The spinless Salpeter equation for a particle of mass 1 in an algebraic well

In the continuum in three dimensions (ħ = c = 1), H = √(p² + 1) + V(r), with V = −0.5/(1 + 0.01r²)². Bound the lowest level E for ℓ = 0, 1 and 2. Gaps are relative to the binding energy below 1.

Bounds are rounded outwards (lower ones down, upper ones up). Gaps and other percentages come from the printed numbers.

Two local substitutes for the root give lower bounds. One is Herbst's inequality, which in the sector ℓ is |p| ≥ C/r with C = 2Γ(ℓ/2 + 1)²/Γ(ℓ/2 + ½)². It's applied after √(p² + 1) ≥ s|p| + √(1 − s²) for any s in [0, 1]. The other uses that the square root is operator monotone: for any φ(r), 1 + p² ≥ M = 1 + φ′ + (2ℓ + 2)φ/r − φ², so H ≥ V + √M if M ≥ 0. From above, the root lies below each tangent (1 + p² + μ²)/(2μ), which gives a Schrödinger operator, and Ritz's method can take it exactly in momentum space. All bounds are proved in interval arithmetic. Brackets show the gap to the best bound on the other side.

For ℓ = 0, where the binding energy is about 0.320 (uncertified):
- With C = 2/π and s = 0.29, V + 0.29C/r ≥ −0.371, with its minimum at r ≈ 2.2, and the mass adds about 0.9570, so E ≥ 0.586 (29%).
- φ = 13.02r/(100 + r²) gives M = 1 + 39.06/(100 + r²) − 195.5604r²/(100 + r²)² and E ≥ 0.67920 (0.24%), tightest at r ≈ 0 and 3.7.
- φ = 12.3r/(100 + r²) + 0.073r/√(100 + r²) gives M = 1 + 0.219/√(100 + r²) + 36.9/(100 + r²) − 0.005329r²/(100 + r²) − 1.8688r²/(100 + r²)^(3/2) − 175.89r²/(100 + r²)² and E ≥ 0.67936 (0.19%), tightest at r ≈ 0 and 4.6.
- The best φ solves a Klein–Gordon problem: a validated node count shows 1 + p² ≥ max(0.67979 − V, 0)², so E ≥ 0.67979 (0.057%).
- The nonrelativistic tangent μ = 1 adds 1 to the level of p²/2 + V, at most −0.314910, so E ≤ 0.68509 (1.7%).
- The tangent μ = 1.08 adds about 1.002963 to the level of p²/2.16 + V, at most −0.320952, so E ≤ 0.68202 (0.70%).
- The radial function e^(−0.43r) has ⟨V⟩ ≈ −0.391924 and ⟨p²⟩ = 0.1849, so Jensen's inequality would put its kinetic term below 1.088532. Its momentum density, ∝ p²/(p² + 0.1849)⁴, gives about 1.082564, so E ≤ 0.69064 (3.4%).
- Polynomials of 4, 6 and 8 terms times e^(−1.2r) give E ≤ 0.6807382, 0.6799749 and 0.6799713 (3.0 s).
So 0.67979 ≤ E ≤ 0.6799713, a gap of 0.057%. The last Ritz step gained 2.0% of that.

For ℓ = 1, where the binding energy is about 0.219 (uncertified):
- With C = π/2 and s = 0.41, V + 0.41C/r ≥ −0.213, with its minimum at r ≈ 3.6, and the mass adds about 0.9121, so E ≥ 0.699 (37%).
- φ = 12.75r/(100 + r²) gives M = 1 + 63.75/(100 + r²) − 188.0625r²/(100 + r²)² and E ≥ 0.7795 (0.55%), tightest at r ≈ 0 and 5.3.
- φ = 9.4r/(100 + r²) + 0.415r/(10 + r) gives M = 1 + 2.075/(10 + r) + 47/(100 + r²) − 0.415r/(10 + r)² − 0.172225r²/(10 + r)² − 7.802r²/((10 + r)(100 + r²)) − 107.16r²/(100 + r²)² and E ≥ 0.78016 (0.25%), tightest at r ≈ 4.2 and 7.2.
- The best φ gives E ≥ 0.78052 (0.081%).
- The nonrelativistic tangent μ = 1 adds 1 to the level of p²/2 + V, at most −0.210360, so E ≤ 0.78964 (4.2%).
- The tangent μ = 1.12 adds about 1.006429 to the level of p²/2.24 + V, at most −0.223071, so E ≤ 0.78336 (1.3%).
- The radial function r e^(−0.51r) has ⟨V⟩ ≈ −0.329532 and ⟨p²⟩ = 0.2601, so Jensen's inequality would put its kinetic term below 1.122542. Its momentum density, ∝ p⁴/(p² + 0.2601)⁶, gives about 1.116965, so E ≤ 0.78744 (3.2%).
- Polynomials of 4, 6 and 8 terms times r e^(−r) give E ≤ 0.7807096, 0.7806976 and 0.7806970 (2.4 s).
So 0.78052 ≤ E ≤ 0.7806970, a gap of 0.081%. The last Ritz step gained 0.34% of that.

For ℓ = 2, where the binding energy is about 0.133 (uncertified):
- With C = 8/π and s = 0.47, V + 0.47C/r ≥ −0.081, with its minimum at r ≈ 4.8, and the mass adds about 0.8827, so E ≥ 0.801 (49%).
- φ = 12.34r/(100 + r²) gives M = 1 + 86.38/(100 + r²) − 176.9556r²/(100 + r²)² and E ≥ 0.8652 (1.2%), tightest at r ≈ 0 and 7.2.
- φ = 10.5r/(100 + r²) + 0.217r/(10 + r) gives M = 1 + 1.519/(10 + r) + 73.5/(100 + r²) − 0.217r/(10 + r)² − 0.047089r²/(10 + r)² − 4.557r²/((10 + r)(100 + r²)) − 131.25r²/(100 + r²)² and E ≥ 0.86613 (0.49%), tightest at r ≈ 2.8 and 8.2.
- The best φ gives E ≥ 0.86663 (0.12%).
- The nonrelativistic tangent μ = 1 adds 1 to the level of p²/2 + V, at most −0.121868, so E ≤ 0.87814 (8.7%).
- The tangent μ = 1.14 adds about 1.008596 to the level of p²/2.28 + V, at most −0.138941, so E ≤ 0.86966 (2.3%).
- The radial function r² e^(−0.55r) has ⟨V⟩ ≈ −0.266230 and ⟨p²⟩ = 0.3025, so Jensen's inequality would put its kinetic term below 1.141272. Its momentum density, ∝ p⁶/(p² + 0.3025)⁸, gives about 1.136411, so E ≤ 0.87019 (2.7%).
- Polynomials of 4, 6 and 8 terms times r² e^(−0.8r) give E ≤ 0.8668115, 0.8667847 and 0.8667836 (3.6 s).
So 0.86663 ≤ E ≤ 0.8667836, a gap of 0.12%. The last Ritz step gained 0.72% of that.

The step from ℓ = 0 to ℓ = 1 is therefore between 0.10054 and 0.10091.